Bosons with frustrated hopping on the pyrochlore lattice at fixed chemical potential: moment bootstrap

Each site of the infinite pyrochlore lattice (corner-sharing tetrahedra) holds any number of bosons, n = b†b. A site has 6 neighbours.
H = Σ_⟨ij⟩ (b_i†b_j + h.c.) + 6 Σ n_i(n_i − 1) − 4 Σ n_i.
Bound e, the lowest energy per site over all particle numbers.

Bounds and proved ranges are rounded outwards (lower ends down, upper ends up). Gaps come from the rounded bounds.

For a first lower bound, dropping (b_i + b_j)†(b_i + b_j) ≥ 0 from every bond leaves 6n(n − 1) − 10n on each site. For n = 0, 1, 2, … this convex function starts 0, −10, −8, 6, so e ≥ −10.

Trial states give the upper bounds −3.999 from a mean-field product with ⟨n⟩ = 1.00 and |⟨b⟩| = 0.0004 to 0.004; −4.325 from a product of clusters of 4 sites.

The bootstrap works with the moments of a large periodic lattice's ground state, which stays a ground state when averaged over the space group, complex conjugation and the global phase. Let 1 be a neighbour of site 0, and average over the choices. Then
e = −4⟨n⟩ + 6⟨b†²b²⟩ + 6⟨b₀†b₁⟩.
Minimizing this under constraints that the ground state obeys gives a lower bound. For any operators O, the matrix ⟨O†O′⟩ is positive (positivity), and ⟨[H, O]⟩ = 0 (stationarity). As no O can lower the energy, the matrix G(O, O′) = ½⟨O†[H, O′] + O′†[H, O]⟩ is positive too (stability). For example,
G(b, b) = 4⟨n⟩ − 12⟨b†²b²⟩ − 6⟨b₀†b₁⟩
G(b†, b†) = −4 + 20⟨n⟩ + 12⟨b†²b²⟩ + 6⟨b₀†b₁⟩
G(n, n) = −6⟨b₀†b₁⟩
G(b², b²) = −4⟨b†²b²⟩ − 24⟨b†³b³⟩ − 12⟨b₀†²b₀b₁⟩
G(b†b², b†b²) = −8⟨b†²b²⟩ − 32⟨b†³b³⟩ − 12⟨b†⁴b⁴⟩ − 12⟨b₀†²b₀b₁⟩ − 6⟨b₀†³b₀²b₁⟩
G(b†², b†²) = 8 + 160⟨n⟩ + 148⟨b†²b²⟩ + 24⟨b†³b³⟩ + 24⟨b₀†b₁⟩ + 12⟨b₀†²b₀b₁⟩
G(b, b†b²) = −8⟨b†²b²⟩ − 12⟨b†³b³⟩ − 6⟨b₀†²b₀b₁⟩

The first rung is positivity for the operators 1, b₀², b₀³, and b, b† and n on site 0 and its 6 neighbours. Later rungs add stationarity and stability, which grow with the moments in use, and these groups of operators with their adjoints (not counting any that the first rung has):
hops (12 operators): b_i†b_j, n_j on bonds at site 0
far (36 operators): b within two steps
cubics (62 operators): b_i, n_i b_i, n_i b_j, b_i†b_j² on the hops' bonds
pairs (25 operators): b_i², b_i b_j there
quartics (37 operators): b_i†²b_i², b_i†²b_i b_j, n_i n_j there
integers: ⟨O†(n₀ − m)(n₀ − m − 1)O′⟩ is positive, for m = 0…3 and O of degree 2 or less
Each dual certificate is checked in interval arithmetic. Its residual is controlled by a priori bounds ⟨b†ᵏbᵏ⟩ ≤ 1.9, 1.6, 1.2, 1.1, … for k = 1, 2, …, which follow from G(bᵏ, bᵏ) ≥ 0.

Each row keeps the earlier constraints. Where there was a choice, the first column shows the gap that each candidate would leave, and the best was taken. Gaps to −4.325 are relative to the size of the best trial state's hopping energy, which is 0.534.
gap if added | added | moments | largest matrix | e ≥ | gap | seconds (other candidates excluded)
– | first rung | 9 | 8 | −6.001 | 314% | 0.03
– | stationarity and stability | 16 | 8 | −6.001 | 314% | 0.04
hops 145%, far 314%, cubics 140%, pairs 314%, quartics 314%, integers 314% | cubics | 67 | 38 | −5.073 | 140% | 0.1
hops 100%, far 136%, pairs 137%, quartics 102%, integers 93% | integers | 115 | 38 | −4.821 | 93% | 0.2
hops 87%, far 87%, pairs 93%, quartics 92% | far | 199 | 56 | −4.788 | 87% | 0.5
hops 82%, pairs 84%*, quartics 84% | hops | 226 | 56 | −4.762 | 82% | 2
pairs 82%*, quartics 75% | quartics | 706 | 57 | −4.726 | 75% | 5
– | pairs | 706 | 57 | −4.726 | 75% | 7
The last rung has 68 stationarity equations. Its gap is 132% without stability, 93% without cubics, 82%* without quartics, 81% without hops, 80% without far, 76% without integers and still 75% without stationarity or without pairs. An asterisk means that the solver stalled short of the optimum, and the entry is the best that was certified with those constraints or some of them.

Some optimal moments of the first and last rungs follow. They are uncertified, and quantities at an optimum use their unrounded values. Extremizing a moment on the last rung, with the energy held below the best trial state's, proves a range for it. A dash marks a first-rung moment that isn't in e, or a range that wasn't calculated.
moment | first rung | last rung | proved range
⟨n⟩ | 1.00 | 1.00 | 0.86 to 1.04
⟨b†²b²⟩ | 0.000 | 0.082 | 0.035 to 0.135
⟨b₀†b₁⟩ | −0.333 | −0.204 | −0.209 to −0.114
⟨n₀n₁⟩ | – | 0.983 | –
⟨b†³b³⟩ | – | 0.001 | –
At the last optimum, G(b, b†b²)² ≤ G(b, b) G(b†b², b†b²) reads 0.0806² ≤ 4.23 × 0.507. The bounds leave open whether the density is exactly 1. In all, −4.726 ≤ e ≤ −4.325. Fitted to the last rung's moments, the operator A ≈ b₀ + 4.26n₀b₀ + 0.94 Σ_j b_j − 0.14n₀ Σ_j b_j + 0.46 Σ_j n_j b_j has ⟨A†A⟩ = 0.00037 before rounding, against 1.0 for its first term alone, so its square is a nearly tight constraint.

With stationarity, stability, cubics, integers and far added, at other chemical potentials:
coefficient of Σ n | e ≥ | trial state's e | ⟨n⟩
−1 | −1.78 | −1.39 | 0.50 to 1.05
−7 | −7.83 | −7.32 | 0.92 to 1.27
−10 | −11.50 | −10.66 | 1.00 to 1.79